Two charged anyons with statistics parameter 1/5 in a trap, between two solvable couplings

Two anyons in a plane gain the phase exp(iπα), α = 1/5, on exchange, and their wavefunction vanishes at contact. They have H = ½(p₁² + p₂² + r₁² + r₂²) + V in oscillator units, with V = 8/r at distance r. E is the lowest level with relative angular momentum −2 + α and an unexcited centre of mass.

Bounds are rounded outwards (lower ones down, upper ones up), and λ's fraction of the way between the solvable couplings is rounded down. Relative errors come from the printed numbers.

Write the state as f(r) times the free r^(9/5) exp(−r²/4). On f, H = 19/5 + K + V, and means ⟨…⟩ have the weight r^(23/5) exp(−r²/2). Here Krᵏ = k rᵏ − k(k + 18/5) rᵏ⁻². With V = λ/r and ε = E − 19/5, f = Σcₖrᵏ needs k(k + 18/5)cₖ = λcₖ₋₁ + (k − 2 − ε)cₖ₋₂, with c₀ = 1.

To end at degree 3 the series needs ε = 3, and then c₁ = (5/23)λ, c₂ = −15/56 + (25/1288)λ², c₃ = −(4525/127512)λ + (125/127512)λ³ and c₄ = 75/8512 − (625/346104)λ² + (625/19381824)λ⁴. The largest zero of c₄, λ² = 28 + √(12769/25), λ ≈ 7.11337, gives the nodeless ground state f ≈ 1 + 1.546r + 0.7143r² + 0.1004r³.

To end at degree 4 the series needs ε = 4, and then c₁ = (5/23)λ, c₂ = −5/14 + (25/1288)λ², c₃ = −(1625/31878)λ + (125/127512)λ³, c₄ = 25/1064 − (28625/9690912)λ² + (625/19381824)λ⁴ and c₅ = (25775/14882472)λ − (38125/416709216)λ³ + (625/833418432)λ⁵. The largest zero of c₅, λ² = 61 + √(35289/25), λ ≈ 9.92828, gives likewise f ≈ 1 + 2.158r + 1.556r² + 0.4533r³ + 0.04565r⁴.

ε(λ) is concave, being a minimum of linear functions, and λ = 8 lies at least 0.31497 of the way from 7.11337 to 9.92828, so ε ≥ 3 + 0.31497 ≥ 3.3149. The two exact states, used as trial states, give the tangents 3 + 0.88663 × 0.36939 ≤ 3.3276 and 4 − 1.92828 × 0.34233 ≤ 3.3399, whose slopes are their means of 1/r. The chord can be rescaled. Give the first problem 0.69 of the relative kinetic energy and 0.668 of the trap, and the second the rest. They use 7.11337(0.69³ × 0.668)^¼ + 9.92828(0.31³ × 0.332)^¼ ≈ 7.9996 of λ, so ε ≥ (29/5)√(0.69 × 0.668) + (34/5)√(0.31 × 0.332) − 14/5 ≥ 3.3192.

At λ = 8 itself, take ε = 3.303, the best from a scan, and stop at degree 4, working with exact coefficients and rounding only for display:
f ≈ 1 + (40/23)r + 0.94733r² + 0.18047r³ + 0.0068890r⁴
(K + V − 3.303)f ≈ 0.0004288r³ + 0.004802r⁴.
Both are positive, so Barta gives ε ≥ 3.303.
With 3.419 and degree 3:
f ≈ 1 + (40/23)r + 0.93697r² + 0.16610r³
(K + V − 3.419)f ≈ −0.0007543r² − 0.06960r³.
Their signs differ everywhere, so the mean energy is lower and ε ≤ 3.419.

⟨Krᵏ⟩ = 0 and ⟨r⟩ = μ = √2 Γ(33/10)/Γ(14/5) ≈ 2.263629 give ⟨r²⟩ = 28/5, ⟨r³⟩ = (33/5)μ, ⟨r⁴⟩ = 1064/25, ⟨r⁵⟩ = (1419/25)μ, ⟨r⁶⟩ = 51072/125, ⟨r⁷⟩ = (75207/125)μ and ⟨r⁸⟩ = 2962176/625. So Barta's unrounded f has ⟨f²⟩ ≈ 225.80, mean 3.303 + 0.02036627 and variance 9.432×10⁻⁵. The series ends at degree 5 with one change of sign at λ ≈ 7.556, where the second level is therefore at least 5, and it rises with λ, so Temple subtracts 9.432×10⁻⁵/(5 − 3.32336627).

Against the estimate ε ≈ 3.32331484 from 14 powers:
method | ε | relative error
chord | ≥ 3.3149 | 0.25%
rescaled chord | ≥ 3.3192 | 0.12%
series of degree 4 | ≥ 3.303 | 0.61%
Temple | ≥ 3.3233100 | 0.00015%
better tangent | ≤ 3.3276 | 0.13%
series of degree 3 | ≤ 3.419 | 2.9%
mean of Barta's f | ≤ 3.323367 | 0.0016%
Hence 7.1233100 ≤ E ≤ 7.123367.